The best order of 6 unequal ions in a linear harmonic trap

6 classical particles move on the x axis: 3 of kind A (charge q = 1, trap energy 0.5x²), 2 of kind B (charge q = 2, trap energy x²) and 1 of kind C (charge q = 3, trap energy 1.5x²). A pair at distance r adds qq′/r. Find the order in the ground state, and enclose its energy E₀.

Bounds, including the cost of other orders, are rounded outwards (lower ones down, upper ones up), and the closest rival's energy down and its slack up. Percentages come from the printed bounds.

Clusters first. Write each trap energy as kx²/2. The k total 10, so Lagrange's identity bounds the trap energy below by Σ_pairs kk′r²/20, and each pair can be minimized alone.
pair | number | energy | best r | minimum
AA | 3 | (1/20)r² + 1/r | 2.154 | 0.6962
AB | 6 | (1/10)r² + 2/r | 2.154 | 1.3925
AC | 3 | (3/20)r² + 3/r | 2.154 | 2.0887
BB | 1 | (1/5)r² + 4/r | 2.154 | 2.7850
BC | 2 | (3/10)r² + 6/r | 2.154 | 4.1774
So E₀ ≥ 27.84. The sum of a triple's three such pair energies has the minimum (certified as below) AAA 2.330 (×1), ABA 3.795 (×6), ACA 5.224 (×3), ABB 6.120 (×3), ACB 8.290 (×6), BCB 12.281 (×1). Each pair lies in 4 triples, and dividing the total by 4 gives E₀ ≥ 30.28. The 15 clusters of 4, divided by 6, give 32.38. The 6 clusters of 5, divided by 4, give 34.05.

In a fixed order each pair energy is convex in x′ − x, so it lies above its tangent at trial positions, a constant force qq′/r². The particles then decouple. With G the net force on one from the others, minimizing kx²/2 − Gx gives E ≥ E_trial − Σ (kx − G)²/(2k) for that whole order. Take AABCBA at −2.66, −1.85, −0.94, 0.26, 1.51, 2.58. For each later particle, a row gives the distance, the pair energy and the force on that particle.
A₁ | 0.81, 1.23457, 1.524 | 1.72, 1.16279, 0.676 | 2.92, 1.0274, 0.352 | 4.17, 0.47962, 0.115 | 5.24, 0.19084, 0.036
A₂ | 0.91, 2.1978, 2.415 | 2.11, 1.4218, 0.674 | 3.36, 0.59524, 0.177 | 4.43, 0.22573, 0.051
B₃ | 1.2, 5, 4.167 | 2.45, 1.63265, 0.666 | 3.52, 0.56818, 0.161
C₄ | 1.25, 4.8, 3.84 | 2.32, 1.2931, 0.557
B₅ | 1.07, 1.86916, 1.747
particle | G | kx | slack
A₁ | −2.703 | −2.66 | 0.000925
A₂ | −1.793 | −1.85 | 0.00162
B₃ | −1.903 | −1.88 | 0.000132
C₄ | 0.796 | 0.78 | 4.27×10⁻⁵
B₅ | 3.051 | 3.02 | 0.000240
A₆ | 2.552 | 2.58 | 0.000392
The rows' pair energies sum to 4.09522 + 4.44057 + 7.20083 + 6.0931 + 1.86916, and the trap adds 11.84235. The minimum for AABCBA is therefore in [35.5378, 35.5413].

trial for AABCBA | lower | upper | gap/E₀
equal spacing 1 from −2.7, matched to the equilibrium | 31.0 | 36.4 | 15%
equilibrium rounded to 0.1 | 35.33 | 35.58 | 0.70%
equilibrium rounded to 0.01 | 35.5378 | 35.5413 | 0.0098%
equilibrium rounded to 0.001 | 35.540898 | 35.540919 | 5.9×10⁻⁵%
Measured from the final upper bound, the cluster bounds leave 22%, 15%, 8.9% and 4.2%.

The closest rival, AACBBA, taken at −2.63, −1.8, −0.73, 0.47, 1.54, 2.6, has the unbalanced forces −0.012, 0.012, 0.04, −0.112, 0.092, −0.02, so it can't go below its energy less its slack, 35.5690 − 0.0059 = 35.5631. Certifying all 30 orders (up to reflection) at their equilibria, in interval arithmetic, took 0.05 s. The table has the lowest 14 and the highest two.
rank | order | spacings | E, at least
1 | AABCBA | 0.82, 0.91, 1.20, 1.25, 1.06 | 35.540916
2 | AACBBA | 0.83, 1.07, 1.19, 1.08, 1.05 | 35.5685
3 | ABACBA | 1.05, 0.87, 0.98, 1.24, 1.06 | 35.648
4 | AABBCA | 0.81, 0.90, 1.03, 1.21, 1.24 | 35.712
5 | AABCAB | 0.82, 0.90, 1.20, 1.01, 0.95 | 35.796
6 | AAACBB | 0.80, 0.70, 0.99, 1.21, 1.17 | 35.833
7 | ABBACA | 1.05, 1.06, 0.82, 0.98, 1.24 | 35.841
8 | ABABCA | 1.04, 0.85, 0.82, 1.20, 1.24 | 35.846
9 | AACBAB | 0.83, 1.07, 1.18, 0.86, 0.93 | 35.848
10 | ABACAB | 1.04, 0.86, 0.97, 1.01, 0.94 | 35.906
11 | AACABB | 0.83, 1.06, 0.97, 0.84, 1.15 | 35.908
12 | AAABCB | 0.80, 0.69, 0.83, 1.19, 1.35 | 35.938
13 | AABACB | 0.81, 0.89, 0.83, 0.97, 1.35 | 35.954
14 | ABCAAB | 1.06, 1.24, 0.96, 0.66, 0.91 | 35.957
29 | BAAABC | 0.90, 0.63, 0.61, 0.79, 1.24 | 36.83
30 | BBAAAC | 1.14, 0.80, 0.61, 0.62, 1.00 | 36.88
The first equilibrium's energy is at most 35.540917. So 35.540916 ≤ E₀ ≤ 35.540917, and the ground state is AABCBA. Any inequivalent order costs at least 0.027 more, about 0.076% of E₀.